A one-dimensional cluster A₂BC with contact forces

The real line holds two bosons A of mass 1, one particle B of mass 4 and one particle C of mass 2. H = Σpᵢ²/2mᵢ + Σgᵢⱼδ(xᵢ − xⱼ) over six pairs (ħ = 1), where g(AA) = −1, g(AB) = −1, g(AC) = −1 and g(BC) = −4. Is A₂BC stable, and where is the bottom E of its spectrum?

Decimal bounds, including those on the margin of stability, are rounded outwards (lower ones down, upper ones up). Percentages come from the printed bounds.

A pair of reduced mass μ has the cusp exp(−κ|x|), with κ = −μg: κ(AA) = 1 × 1/2 = 1/2, κ(AB) = 1 × 4/5 = 4/5, κ(AC) = 1 × 2/3 = 2/3 and κ(BC) = 4 × 4/3 = 16/3. So A₂ is bound at −½ × 1/2 × 1 = −1/4, AB is bound at −½ × 4/5 × 1 = −2/5, AC is bound at −½ × 2/3 × 1 = −1/3 and BC is bound at −½ × 16/3 × 4 = −32/3.

Hall–Post: the internal kinetic energy is the sum of the pairs' relative ones with weights (mᵢ + mⱼ)/8, and each weight divides that pair's energy. That gives E ≥ −(1/4)/(1/4) − 2 × (2/5)/(5/8) − 2 × (1/3)/(3/8) − (32/3)/(3/4) = −457/25 = −18.2800.

Barta: E is at least the least Hψ/ψ of any positive ψ. The product ψ of the six cusps cancels every δ, and decays in each gap at the rate a = Σκ of the pairs spanning it. With vᵢ = −∂ᵢ ln ψ/mᵢ, the six orderings up to reflection have
ordering | a | v | Hψ/ψ = −Σ½mv² | probability, rounded to sum to 1
AABC | 59/30, 44/15, 20/3 | −59/30, −29/30, −14/15, 10/3 | −3481/1800 − 841/1800 − 392/225 − 100/9 = −13729/900 | 0.2367
AACB | 59/30, 44/15, 104/15 | −59/30, −29/30, −2, 26/15 | −3481/1800 − 841/1800 − 4 − 1352/225 = −1241/100 | 0.2275
ABAC | 59/30, 73/10, 20/3 | −59/30, −4/3, 19/30, 10/3 | −3481/1800 − 32/9 − 361/1800 − 100/9 = −15121/900 | 0.0951
ABCA | 59/30, 73/10, 59/30 | −59/30, −4/3, 8/3, 59/30 | −3481/1800 − 32/9 − 64/9 − 3481/1800 = −13081/900 | 0.3223
ACAB | 59/30, 73/10, 104/15 | −59/30, −8/3, 11/30, 26/15 | −3481/1800 − 64/9 − 121/1800 − 1352/225 = −13609/900 | 0.0914
BAAC | 104/15, 73/10, 20/3 | −26/15, −11/30, 19/30, 10/3 | −1352/225 − 121/1800 − 361/1800 − 100/9 = −15649/900 | 0.0270
The least value, in BAAC, proves E ≥ −15649/900 ≥ −17.3878. The probabilities go as 1/Πa, and averaging with their unrounded values gives E ≤ −14.5675.

The v need not be a gradient. Squaring ∂ᵢ + mᵢvᵢ proves E ≥ −max Σ½mv² whenever the separation speeds of two neighbours, before and after their exchange, add up to at least −2g: 2 for AA, 2 for AB, 2 for AC and 8 for BC. The optimum rounds to this, with v reversed and negated in mirror images.
ordering | v | Σ½mv²
AABC | −2.1, −1.1, −0.81, 3.24 | 14.6198
AACB | −2.23, −1.23, −2.06, 1.89 | 14.6307
ABAC | −1.94, −1.2, 0.51, 3.12 | 14.62625
ABCA | −1.94, −1.35, 2.65, 2.04 | 14.6301
ACAB | −2.14, −2.52, 0.31, 1.72 | 14.60505
BAAC | −1.6, −0.34, 0.66, 3.04 | 14.6372
In ABCA, for instance, AB has 0.59 + 1.41 = 2 with BACA, BC has 4 + 4 = 8 with ACBA and CA has −0.61 + 2.61 = 2 with ABAC. Hence E ≥ −14.6372.

For an upper bound, let the rate in a gap depend freely on the two groups that it separates: a = 2 for A–ABC, 7.2 for B–A₂C, 6.5 for C–A₂B, 3.2 for A₂–BC and 7.3 for AB–AC.
ordering | probability | v | Σ½mv² | contacts Σga
AABC | 0.2335 | −2, −1.2, −0.825, 3.25 | 14.64 | −2 − 3.2 − 26 = −31.2
AACB | 0.2108 | −2, −1.2, −2, 1.8 | 13.20 | −2 − 3.2 − 28.8 = −34
ABAC | 0.1023 | −2, −1.325, 0.8, 3.25 | 16.39 | −2 − 7.3 − 6.5 = −15.8
ABCA | 0.3326 | −2, −1.325, 2.65, 2 | 14.53 | −2 − 29.2 − 2 = −33.2
ACAB | 0.0924 | −2, −2.65, 0.1, 1.8 | 15.51 | −2 − 7.3 − 7.2 = −16.5
BAAC | 0.0284 | −1.8, −0.1, 0.8, 3.25 | 17.37 | −7.2 − 7.3 − 6.5 = −21
The unrounded entries give E ≤ −14.5920, and sums of 3, 8 and 24 such functions, with identical particles told apart and then symmetrized, give −14.5998, −14.6056 and −14.6068 (1.0 s).

Against E ≤ −14.6068, relative gaps are 25% for Hall–Post, 19% for Barta and 0.13% for the unrounded v, whose bound is −14.6253 (20 ms). Uncertified, the optimum's multipliers (and the trial state) give probability 0.335 (0.332) to ABCA, 0.230 (0.233) to AABC and 0.197 (0.206) to AACB, the trial state's three likeliest orderings, while ⟨δ⟩ is 1.15 (1.14) for AA, 1.60 (1.62) for AB, 1.57 (1.55) for AC and 5.44 (5.44) for BC.

The same bound on the fragments gives thresholds of at least −12.1552 for A + ABC, −131/12 for A₂ + BC, at least −1.4035 for C + A₂B, at least −1.2223 for B + A₂C and −11/15 for AB + AC. So A₂BC is stable, by at least 2.4516, or about 17% of |E|.